Ground-state conditions on ⟨X⟩ for the transverse-field Ising ferromagnet on the doubly decorated CdSO₄ net, J = (−1, −1, −1, −1), h = 3

Spins 1/2 with Pauli matrices X, Y, Z sit on the infinite CdSO₄ net with two extra sites in a row on every bond. Its 3D cell has ten sites (A1, A2, B1 to B4, C1 to C4), and B2(1,0,0) is B2 shifted by (1,0,0) cells. Each cell's twelve bonds form four symmetry classes:
class 1, J₁ = −1: A1–B1, A1–B2, A2–B3, A2–B4 (making three-site paths)
class 2, J₂ = −1: B1–B2(1,0,0), B3–B4(0,1,0) (making dimers)
class 3, J₃ = −1: A1–C1, A1–C2, A2–C3, A2–C4 (making three-site paths)
class 4, J₄ = −1: C1–C4(0,0,1), C2–C3 (making dimers)
H = Σ J ZᵢZⱼ − h Σ Xᵢ counts each bond once, with h = 3. Bound x(A), the mean of ⟨X⟩ over the A sites, from both sides, for every periodic state that has the least energy per site, e.

Bounds and ranges are rounded outwards (lower ends down, upper ends up). Widths and percentages come from the printed numbers.

Let z₁, z₂, z₃, z₄ be the means of ⟨ZZ⟩ over each class and x(A), x(B), x(C) those of ⟨X⟩ over each letter's sites. Then e = −0.4 z₁ − 0.2 z₂ − 0.4 z₃ − 0.2 z₄ − 0.6 x(A) − 1.2 x(B) − 1.2 x(C). A ground state is stationary, ⟨[H, O]⟩ = 0 for any local O. It is also stable, ⟨P†[H, P]⟩ ≥ 0, as no local operator P can lower its energy (Bratteli–Kishimoto–Robinson). Both conditions are linear in the state, so they survive averaging over symmetries.

Call A1 site 0 and its neighbours B1, B2, C1, C2 sites 1 to 4. Then
  [H, Z₀]/2i = 3Y₀
  [H, Y₀]/2i = −3Z₀ + X₀Z₁ + X₀Z₂ + X₀Z₃ + X₀Z₄
For P = aZ₀ + ibY₀, stability reads a²(3x(A)) + 2ab(3) + b²(3x(A) + 2z₁ + 2z₃) ≥ 0 for all real a and b. So x(A) > 0 and, since |⟨ZZ⟩| ≤ 1, the determinant gives 3x(A)² + 4x(A) ≥ 3. That alone proves x(A) ≥ 0.535.
Stationarity of Y₀Z₁, with equivalent strings merged, is
  x(A) + 3⟨Y₀Y₁⟩ − 3z₁ + ⟨X₀Z₁Z₂⟩ + 2⟨X₀Z₁Z₃⟩ = 0.

Any state bounds e from above. These repeat a unit along the given cell vectors, perhaps with commuting or disjoint gates on top, so that interval arithmetic can evaluate them on the infinite lattice.
optimized unit | repeated by | e ≤
ten unentangled spins | (1,0,0) (0,1,0) (0,0,1) | −3 + 10⁻⁶
ten spins with 12 commuting gates exp(−iθSᶻSᶻ), one a bond, in local axes | (1,0,0) (0,1,0) (0,0,1) | −3.0962
one 16-site and one 4-site cluster | (1,0,0) (0,2,0) (0,0,1) | −3.0757
one 16-site and one 4-site cluster joined by four 4-site and one 2-site gate | (1,0,0) (0,2,0) (0,0,1) | −3.1007

The matrix ⟨P†Q⟩ over any list of operators is positive semidefinite in every state. A ground state averaged over symmetries keeps its energy, so entries can be equated under translations and 16 point operations, and many vanish or coincide by spin symmetries and time reversal. Optimizing over the remaining entries, or moments, is a semidefinite program, whose dual certificate is verified in interval arithmetic. Lists are centred on A1, B1 and C1, with 1 included, and reach is the sum of an operator's sites' distances from the centre, in bonds. This positivity uses X, Y, Z to reach 3 (39+39+39); H's own bond strings to reach 5 (12+12+12); other Pauli strings on bonds to reach 3 (64+48+48); products of spins two steps apart to reach 2 (90+45+45). Stability uses X, Y, Z to reach 2 (27+21+21); bond strings to reach 1 (36+18+18). The equations come from those short products O of two listed operators whose commutator needs no new moment. Each row minimizes and maximizes x(A), and also e where no trial energy is assumed.
row | constraints | moments | equations | x(A) | width, of the possible 2 | e | seconds for x(A)
1 | positivity, and e at most the unentangled state's | 1493 | 0 | 0.693 to 1.000 | 15% | ≥ −3.1020 | 5
2 | positivity, and e at most the best trial state's | 1493 | 0 | 0.925 to 0.957 | 1.6% | ≥ −3.1020 | 5
3 | positivity and stationarity, with no trial state | 1493 | 140 | −1.000 to 1.000 | 100% | −3.1020 to 3.1020 | 4
4 | row 3, and stability for P on one site | 1493 | 140 | 0.849 to 0.946 | 4.9% | −3.1020 to −3.0058 | 6
5 | row 3, and stability for sums of one-site operators | 1493 | 140 | 0.930 to 0.944 | 0.70% | −3.1020 to −3.0917 | 5
6 | row 5, with bond strings in those sums | 1493 | 140 | 0.941 to 0.943 | 0.10% | −3.1020 to −3.1014 | 7
7 | row 6 without stationarity | 1493 | 0 | 0.940 to 0.944 | 0.20% | −3.1020 to −3.1014 | 6
8 | row 6, and e at most the best trial state's | 1493 | 140 | 0.941 to 0.943 | 0.10% | ≥ −3.1020 | 8
9 | row 8 with longer lists | 3336 | 492 | 0.942 to 0.943 | 0.050% | ≥ −3.1018 | 62

Row 9 takes X, Y, Z to reach 4 (75+57+57); three-spin products to reach 2 (162+27+27) for positivity and X, Y, Z to reach 4 (75+57+57) for stability. The trial energy alone (row 2) leaves a window of 0.032, stability and stationarity alone (row 6) leave 0.002, and together (row 8) they leave 0.002. With no wavefunction at all, the conditions prove e ≤ −3.1014, which beats every trial state here.

The rows' certificates aren't printed. Row 9 gives the best lower bound on e, and row 6 the best upper one. So −3.1018 ≤ e ≤ −3.1014. Quantum Monte Carlo on 1440 sites at temperature 1/10 gives an uncertified −3.1017 ± 0.0006.
The result is 0.942 ≤ x(A) ≤ 0.943, from row 9. The unentangled state has 1.000, which is ruled out, and the best trial state has 0.944, which is ruled out. Row 8 also bounds other symmetry-averaged means:
mean | proved range
z₁ | 0.173 to 0.176
z₂ | 0.168 to 0.171
z₃ | 0.173 to 0.176
ZZ on A1–C3 (2 steps apart) | 0.040 to 0.049
ZZ on A1–B1(−1,0,0) (2 steps apart) | 0.040 to 0.049
ZZ on A1–A2 (3 steps apart) | 0.001 to 0.028

At other fields, row 6 needs no trial state to give:
h | x(A) | e | width of e's range, relative to its lower end
1 | 0.300 to 0.632 | −1.4312 to −1.2615 | 12%
2 | 0.839 to 0.871 | −2.1592 to −2.1531 | 0.28%
4 | 0.967 to 0.969 | −4.0758 to −4.0756 | 0.0049%
5 | 0.979 to 0.980 | −5.0604 to −5.0603 | 0.0020%
7 | 0.989 to 0.990 | −7.0431 to −7.0429 | 0.0028%